Ground state of 4 logarithmic charges on the interval (0, 1) beside 2 fixed charges

4 classical unit charges move on the interval (0, 1), with the pair energy −ln|x − x′|. Each also has the energy U(x) = −2 ln|x| − 3 ln|x − 1|, from a charge 2 fixed at 0 and a charge 3 fixed at 1. Find the lowest energy E₀, and how close small clusters come to it from below.

Bounds are rounded outwards (lower ones down, upper ones up). Gaps come from the printed bounds.

With the order fixed, every term is convex, so the energy lies above its tangent plane and a stationary point is that sector's minimum. Following Stieltjes, let y = Π(x − x_i). The force on x_i from the other mobile charges is y″/(2y′), and must equal U′ = −2/x − 3/(x − 1). So (x² − x)y″ + (10x − 4)y′ vanishes at all 4 zeros of y, and is a multiple of y. The leading power fixes the factor as 52.

The operator acts as x ↦ 10x − 4, x² ↦ 22x² − 10x, x³ ↦ 36x³ − 18x², x⁴ ↦ 52x⁴ − 28x³. Matching powers from the top, each coefficient is the one before times −7/4, −3/5, −5/21, −1/13, so y is proportional to the shifted Jacobi polynomial 260x⁴ − 455x³ + 273x² − 65x + 5, with zeros at 0.149, 0.327, 0.533, 0.741.

The energy needs only symmetric functions. The discriminant Π(x_i − x_j)² is 2⁻¹⁰·3⁶·5⁻⁴·13⁻³, while |y(0)| = 2⁻²·13⁻¹ and |y(1)| = 2⁻¹·3²·5⁻¹·13⁻¹. So
E₀ = 12 ln 2 − 9 ln 3 + 5 ln 5 + 6.5 ln 13,
which lies between 23.149615 and 23.149616.

Cluster bounds, for comparison. Averaging over all subsets of m charges, E is 12/(m(m − 1)) times the mean energy of a subset in the weaker field tU, with t = (m − 1)/3. The same equation gives a subset's minimum. The last column is the gap per pair, relative to the unit coupling.
m | t | polynomial | best positions | minimum | factor | lower bound | gap
2 | 1/3 | 104x² − 91x + 14 | 0.199, 0.676 | 3.42649 | 6 | 20.558 | 43%
3 | 2/3 | 6032x³ − 7917x² + 3003x − 308 | 0.166, 0.428, 0.719 | 11.15104 | 2 | 22.302 | 14%